Thermal correlation of the spin-½ Heisenberg antiferromagnet in a field on the dual bow-tie lattice with two types of bond at T = 12

The infinite dual bow-tie lattice has sites A, B and C in each cell (x,y). With a bare letter meaning cell 0, the bonds of type 1 are the translates of A–B, A–B(1,0), B–C and B–C(−1,0); those of type 2 are the translates of A–C(0,−1). Each site has Pauli matrices σ = (X, Y, Z), and H is the sum of σᵢ·σⱼ over bonds of type 1, (1/2) σᵢ·σⱼ over bonds of type 2 and −2 Zᵢ over sites. Bound ⟨Z₁Z₂⟩, where spin 1 is on A and spin 2 is on B, in any equilibrium state at temperature T = 12 that has all of H's symmetries.

Bounds are rounded outwards (lower ones down, upper ones up), unless marked "about". Gaps come from the printed numbers.

In equilibrium no local operator a can lower the free energy, which gives the energy–entropy balance ⟨a†[H,a]⟩/T ≥ ⟨a†a⟩ ln(⟨a†a⟩/⟨aa†⟩). The right side is convex, and so at least its tangent (1 + t)⟨a†a⟩ − c⟨aa†⟩ whenever c ≥ eᵗ.

Number the nearby sites 3 = B(1,0), 4 = C(0,−1), 5 = A(−1,0), 6 = C, 7 = C(−1,0). Then [H, X₁] = −2iZ₁Y₂ + 2iY₁Z₂ − 2iZ₁Y₃ + 2iY₁Z₃ − iZ₁Y₄ + iY₁Z₄ − 4iY₁ and [H, Z₁] = −2iY₁X₂ + 2iX₁Y₂ − 2iY₁X₃ + 2iX₁Y₃ − iY₁X₄ + iX₁Y₄, and so on. Symmetry, with complex conjugation, reduces the averages needed below to m₁ = ⟨Z₁Z₂⟩, m₂ = ⟨X₁X₂⟩, m₃ = ⟨Z₁Z₅⟩, m₄ = ⟨Z₁Z₆⟩, m₅ = ⟨Z₁Z₇⟩, m₆ = ⟨X₁X₄⟩, m₇ = ⟨Z₁Z₄⟩, m₈ = ⟨Z₂Z₃⟩, m₉ = ⟨Z₂Z₄⟩, m₁₀ = ⟨Z₂⟩ and m₁₁ = ⟨Z₁⟩. Each inequality is scaled to whole numbers.

For an upper bound:
a = X₁X₂ + Y₁Y₂ has ⟨a†a⟩ = 2 − 2m₁, ⟨aa†⟩ = 2 − 2m₁ and ⟨a†[H,a]⟩ = −16m₁ − 16m₂ + 4m₃ + 4m₄ + 4m₅ − 2m₆ − 2m₇ + 4m₈ + 2m₉, and with t = 0, c = 1 gives −8m₁ − 8m₂ + 2m₃ + 2m₄ + 2m₅ − m₆ − m₇ + 2m₈ + m₉ ≥ 0.
a = X₂ − X₁Z₂ + iY₁ − iZ₁Y₂ has ⟨a†a⟩ = 4 + 4m₁, ⟨aa†⟩ = 4 − 4m₁ and ⟨a†[H,a]⟩ = −8 − 24m₁ − 32m₂ − 4m₃ − 4m₄ − 4m₅ − 4m₆ − 2m₇ − 4m₈ − 2m₉ + 8m₁₀ + 8m₁₁, and with t = 1/8, c = 17/15 gives −19 − 331m₁ − 80m₂ − 10m₃ − 10m₄ − 10m₅ − 10m₆ − 5m₇ − 10m₈ − 5m₉ + 20m₁₀ + 20m₁₁ ≥ 0.
a = X₂ − iY₂ has ⟨a†a⟩ = 2 + 2m₁₀, ⟨aa†⟩ = 2 − 2m₁₀ and ⟨a†[H,a]⟩ = 8 − 16m₁ − 16m₂ + 8m₁₀ − 16m₁₁, and with t = 1/4, c = 9/7 gives 31 − 56m₁ − 56m₂ − 185m₁₀ − 56m₁₁ ≥ 0.
a = X₂ + X₁ − iY₁Z₂ − iZ₁Y₂ has ⟨a†a⟩ = 4 + 4m₁, ⟨aa†⟩ = 4 − 4m₁ + 8m₂ and ⟨a†[H,a]⟩ = −16m₁ − 32m₂ − 4m₃ − 4m₄ − 4m₅ − 4m₆ − 2m₇ − 4m₈ − 2m₉ + 16m₁₀ + 16m₁₁, and with t = 1/4, c = 9/7 gives 6 − 482m₁ + 320m₂ − 14m₃ − 14m₄ − 14m₅ − 14m₆ − 7m₇ − 14m₈ − 7m₉ + 56m₁₀ + 56m₁₁ ≥ 0.
The positive operator (1 − Z₄)(1 − Z₁) gives 1 + m₇ − 2m₁₁ ≥ 0.
Added with weights 33, 4, 1, 2, 65, these make 32 − 2608m₁ − 2m₃ − 2m₄ − 2m₅ − 101m₆ − 2m₇ − 2m₈ − m₉ + 7m₁₀ + 6m₁₁ ≥ 0. As no m exceeds 1 in size, m₁ ≤ 157/2608, about 0.060.

Imposing this for every a on k connected sites, at 12 equally spaced t up to ±0.6875, with stationarity and positive density matrices on k + 1 sites, is a semidefinite program. Gaps are relative to the size of the last interval's midpoint, −0.0750.
k | shapes of k sites | unknown averages | m₁ ≥ | m₁ ≤ | gap | time
1 | 2 | 6 | −1.000 | 0.346 | 1795% | 0.1 s
2 | 2 | 32 | −0.197 | −0.012 | 247% | 0.4 s
3 | 5 | 194 | −0.115 | −0.035 | 107% | 12 s

At k = 3, the range is [−0.916, 1.000] without the balance inequalities, [−0.220, −0.027] with only the negative t, [−0.117, −0.029] with only the positive t, and [−0.118, −0.034] with four t up to ±0.5625. Leaving out stationarity changes neither end by as much as 0.001. At other temperatures, with the t spaced to suit, it is [−0.023, −0.017] at T = 48, [−0.048, −0.028] at T = 24, [−0.308, −0.012] at T = 6 and [−0.630, 0.061] at T = 3.